Bounds without integrals for a Morse-like well

(a) A particle on the line has H = −d²/dx² + V with V = 4e^(−4x) − 6e^(−x) (ħ²/2m = 1). E₀ is its lowest energy. Enclose E₀ between the extremes of local energies.
(b) As in (a), with V = 4e^(−4x) − 10e^(−x).
(c) As in (a), with V = 4e^(−4x) − 16e^(−x).

Bounds are rounded outwards (lower ones down, upper ones up). Gaps and percentages come from the rounded numbers as printed.

(a) Put y = e^(−x) > 0, so that y′ = −y and V = 4y⁴ − 6y.

The positive function φ = exp(−∫W dx) has the local energy U = Hφ/φ = V + W′ − W². Barta's inequality gives E₀ ≥ inf U. If φ has finite energy, its energy is an average of U, so E₀ ≤ sup U too.

With W = by + a, U = 4y⁴ − b²y² − (2ab + b + 6)y − a², and inf U is largest near a = 1.30 and b = −2.50. For W = 4/3 − 8y/3,
  W′ = 8y/3 and W² = 64y²/9 − 64y/9 + 16/9
  U = 4y⁴ − 64y²/9 + 34y/9 − 16/9
  U + 16/9 = 4y⁴ − 64y²/9 + 34y/9 = 4y²(y − 2/3)² + (16/3)y(y − 5/6)² + 2y/27 ≥ 0
so E₀ ≥ −16/9 > −1.778.

With W = ky² + by + a, U = (4 − k²)y⁴ − 2bky³ − (2ak + b² + 2k)y² − (2ab + b + 6)y − a², and inf U is largest near a = 1.07, b = −1.54 and k = −1.46. For W = −3y²/2 − 3y/2 + 53/50,
  W′ = 3y² + 3y/2 and W² = 9y⁴/4 + 9y³/2 − 93y²/100 − 159y/50 + 2809/2500
  U = 7y⁴/4 − 9y³/2 + 393y²/100 − 33y/25 − 2809/2500
  U + 51/40 = (y − 1)²[(7/4)(y − 2/7)² + 41/19950] + (2/57)(y − 43/100)² ≥ 0
so E₀ ≥ −51/40 = −1.275.

The same form can make sup U small instead. For W = −2y² − 11y/8 + 17/16,
  W′ = 4y² + 11y/8 and W² = 4y⁴ + 11y³/2 − 151y²/64 − 187y/64 + 289/256
  U = −11y³/2 + 407y²/64 − 109y/64 − 289/256
  −26/25 − U = 11y³/2 − 407y²/64 + 109y/64 + 569/6400 = (y − 3/5)²(11y/2 + 77/320) + 19y/1600 + 73/32000 ≥ 0
so E₀ ≤ −26/25 = −1.04. Here W runs from −∞ to 17/16, so φ decays at both ends.

So −1.275 ≤ E₀ ≤ −1.040, a gap of 19% of the binding energy. Numerically (uncertified) E₀ ≈ −1.2508. On the same scale the lower bounds −1.778 and −1.275 miss it by 42% and 1.9%, and the upper by 17%.

(b) Put y = e^(−x) > 0, so that y′ = −y and V = 4y⁴ − 10y.

With W = by² + a, U = (4 − b²)y⁴ − (2ab + 2b)y² − 10y − a², and inf U is largest near a = 0.883 and b = −2.00. For W = 1 − 2y²,
  W′ = 4y² and W² = 4y⁴ − 4y² + 1
  U = 8y² − 10y − 1
  U + 33/8 = 8y² − 10y + 25/8 = 8(y − 5/8)² ≥ 0
so E₀ ≥ −33/8 = −4.125.

The same form can make sup U small instead. For W = 3/2 − 3y²,
  W′ = 6y² and W² = 9y⁴ − 9y² + 9/4
  U = −5y⁴ + 15y² − 10y − 9/4
  −9/4 − U = 5y⁴ − 15y² + 10y = y(y − 1)²(5y + 10) ≥ 0
so E₀ ≤ −9/4 = −2.25. Here W runs from −∞ to 3/2, so φ decays at both ends.

With W = ky² + by + a, U = (4 − k²)y⁴ − 2bky³ − (2ak + b² + 2k)y² − (2ab + b + 10)y − a², and inf U is largest near a = 1.75, b = −1.70 and k = −1.51. For W = −3y²/2 − 43y/25 + 44/25,
  W′ = 3y² + 43y/25 and W² = 9y⁴/4 + 129y³/25 − 1451y²/625 − 3784y/625 + 1936/625
  U = 7y⁴/4 − 129y³/25 + 3326y²/625 − 1391y/625 − 1936/625
  U + 2139/625 = (y − 2/5)²[(7/4)(y − 188/175)² + 181/17500] + 9y²/2500 ≥ 0
so E₀ ≥ −2139/625 > −3.423.

The same form can make sup U small instead. For W = −2y² − 3y/2 + 7/4,
  W′ = 4y² + 3y/2 and W² = 4y⁴ + 6y³ − 19y²/4 − 21y/4 + 49/16
  U = −6y³ + 35y²/4 − 13y/4 − 49/16
  −49/16 − U = 6y³ − 35y²/4 + 13y/4 = 6y(y − 35/48)² + 23y/384 ≥ 0
so E₀ ≤ −49/16 < −3.062. Here W runs from −∞ to 7/4, so φ decays at both ends.

So −3.423 ≤ E₀ ≤ −3.062, a gap of 12% of the zero-point energy (3.02). Numerically (uncertified) E₀ ≈ −3.3962. On the same scale the lower bounds −4.125 and −3.423 miss it by 24% and 0.89%, and the upper bounds −2.250 and −3.062 by 38% and 11%.

(c) Put y = e^(−x) > 0, so that y′ = −y and V = 4y⁴ − 16y.

With W = by² + a, U = (4 − b²)y⁴ − (2ab + 2b)y² − 16y − a², and inf U is largest near a = 1.40 and b = −2.00. For W = 3/2 − 2y²,
  W′ = 4y² and W² = 4y⁴ − 6y² + 9/4
  U = 10y² − 16y − 9/4
  U + 26/3 = 10y² − 16y + 77/12 = 10(y − 4/5)² + 1/60 ≥ 0
so E₀ ≥ −26/3 > −8.67.

The same form can make sup U small instead. For W = 5/2 − 7y²/2,
  W′ = 7y² and W² = 49y⁴/4 − 35y²/2 + 25/4
  U = −33y⁴/4 + 49y²/2 − 16y − 25/4
  −6 − U = 33y⁴/4 − 49y²/2 + 16y + 1/4 = (y − 1)²(33y²/4 + 33y/2 + 1/4) ≥ 0
so E₀ ≤ −6. Here W runs from −∞ to 5/2, so φ decays at both ends.

So −8.67 ≤ E₀ ≤ −6.00, a gap of 62% of the zero-point energy (4.33). Numerically (uncertified) E₀ ≈ −7.674. On the same scale the lower bound misses it by 23%, and the upper by 39%.